Making a bootstrap see the offset charge of a loop of three Josephson junctions

Superconducting islands 1 and 2 and the ground, 0, are joined by the junctions 1–0, 1–2 (flux phase π) and 2–0. A junction of the default area, 1, has capacitance C and Josephson energy 0.5, in units of e²/2C. A further capacitance C joins each of 1–0 and 2–0. H = 4(n − g)ᵀc⁻¹(n − g) + V, where c is the capacitance matrix in units of C, nⱼ = −i ∂/∂φⱼ counts Cooper pairs, with no cut-off, the offset charges are g = (0.2, 0.5), and
  V = −0.5 cos φ₁ − 0.5 cos φ₂ + 0.5 cos(φ₁ − φ₂).
Bound the ground energy E₀.

Bounds, including those on the charging energy, ε and the shift, are rounded outwards (lower ones down, upper ones up). Gaps and percentages come from the printed numbers.

Here c = [3, −1; −1, 3], so the charging energy at g = 0 is 1.5n₁² + n₁n₂ + 1.5n₂². With the offsets it is 1.5n₁² + n₁n₂ + 1.5n₂² − 1.1n₁ − 1.7n₂ + 0.535. With uⱼ = exp(iφⱼ), n − g has the same commutators as n, so squares alone can't prove more than the ground energy at g = 0. But charges are integers, which makes each of these products P nonnegative:
  n₁(n₁ − 1), n₂(n₂ − 1), (n₁ + n₂)(n₁ + n₂ − 1), (n₁ − n₂)(n₁ − n₂ + 1)

Subtracting
  0.2n₁(n₁ − 1) + n₂(n₂ − 1) + 0.1(n₁ + n₂)(n₁ + n₂ − 1)
leaves the charging energy 1.2n₁² + 0.8n₁n₂ + 0.4n₂² − 0.8n₁ − 0.6n₂ + 0.535, which is at least 0.2975 for all real n. Its offset can only raise the energy, so E₀ ≥ 0.2975 + min ε, where ε is the local energy of any exp F under 1.2n₁² + 0.8n₁n₂ + 0.4n₂² + V. Take
  F = 0.29 cos φ₁ + 0.51 cos φ₂ − 0.36 cos(φ₁ − φ₂)
  ∂₁F = −0.29 sin φ₁ + 0.36 sin(φ₁ − φ₂)
  ∂₂F = −0.51 sin φ₂ − 0.36 sin(φ₁ − φ₂)
  ε = −0.15432 − 0.152 cos φ₁ − 0.21248 cos φ₂ + 0.05046 cos 2φ₁ + 0.05916 cos(φ₁ + φ₂) + 0.15284 cos(φ₁ − φ₂) + 0.05202 cos 2φ₂ − 0.08352 cos(2φ₁ − φ₂) + 0.05184 cos(2φ₁ − 2φ₂)
A sum of squares proves ε ≥ −0.38, so E₀ ≥ −0.0825. On the charge states (0, 0), (0, 1), (0, 2), (1, 0), (1, 1),
  H = [0.535, −0.25, 0, −0.25, 0; −0.25, 0.335, −0.25, 0.25, −0.25; 0, −0.25, 3.135, 0, 0.25; −0.25, 0.25, 0, 0.935, −0.25; 0, −0.25, 0.25, −0.25, 1.735],
and the vector (0.55, 1, 0.07, −0.1, 0.13) gives E₀ ≤ 0.124.

Level L imposes ⟨O†O⟩ ≥ 0 on products of up to L of V's exponentials, or up to L − 1 and one charge, and ⟨O†PO⟩ ≥ 0 on products of up to L − 1. The duals are checked exactly. The gap is the distance to the best upper bound, relative to the shift E₀(g) − E₀(0) ≈ 0.259.

L | free moments | lower bound without P | with P | gap | seconds
1 | 20 | −0.26 | −0.08 | 0.66 | 0.04
2 | 98 | −0.1685 | 0.0890 | 0.011 | 0.4
3 | 248 | −0.167099 | 0.091917 | 1.6×10⁻⁴ | 9

A trial state with all |nⱼ| ≤ 15 gives E₀ ≤ 0.091959. At g = 0, the last bound without P and a similar trial state put E₀(0) in [−0.167099, −0.167055], so the shift lies in [0.258972, 0.259058]. At level 2 the heaviest term with P is about 0.75 O†PO, with P = n₂(n₂ − 1) and O ≈ 1 − 0.1u₂ − 0.1u₂⁻¹ + 0.1u₁⁻¹ + 0.1u₁u₂⁻¹ + 0.1u₁⁻¹u₂, rounded to tenths and without any smaller terms.

kept at level 2 (selected cases) | lower bound | part of the full gain
no P | −0.1685 | 0%
only ⟨P⟩ ≥ 0 | 0.0089 | 68.9%
only single islands' P | 0.0718 | 93.3%
only P = n₁(n₁ − 1) | −0.1229 | 17.7%
only P = n₂(n₂ − 1) | 0.0381 | 80.2%
only P = (n₁ + n₂)(n₁ + n₂ − 1) | −0.0926 | 29.5%
everything | 0.0890 | 100%

The last optimum without P has ⟨n⟩ = g, and its least ⟨P⟩ is ⟨n₂(n₂ − 1)⟩ = −0.21, which no integer charge allows.

As the first offset varies:

g₁ | E₀, from level 2 and a trial state
0 | [0.0638, 0.0656]
0.1 | [0.0699, 0.0720]
0.3 | [0.1213, 0.1259]
0.4 | [0.1635, 0.1689]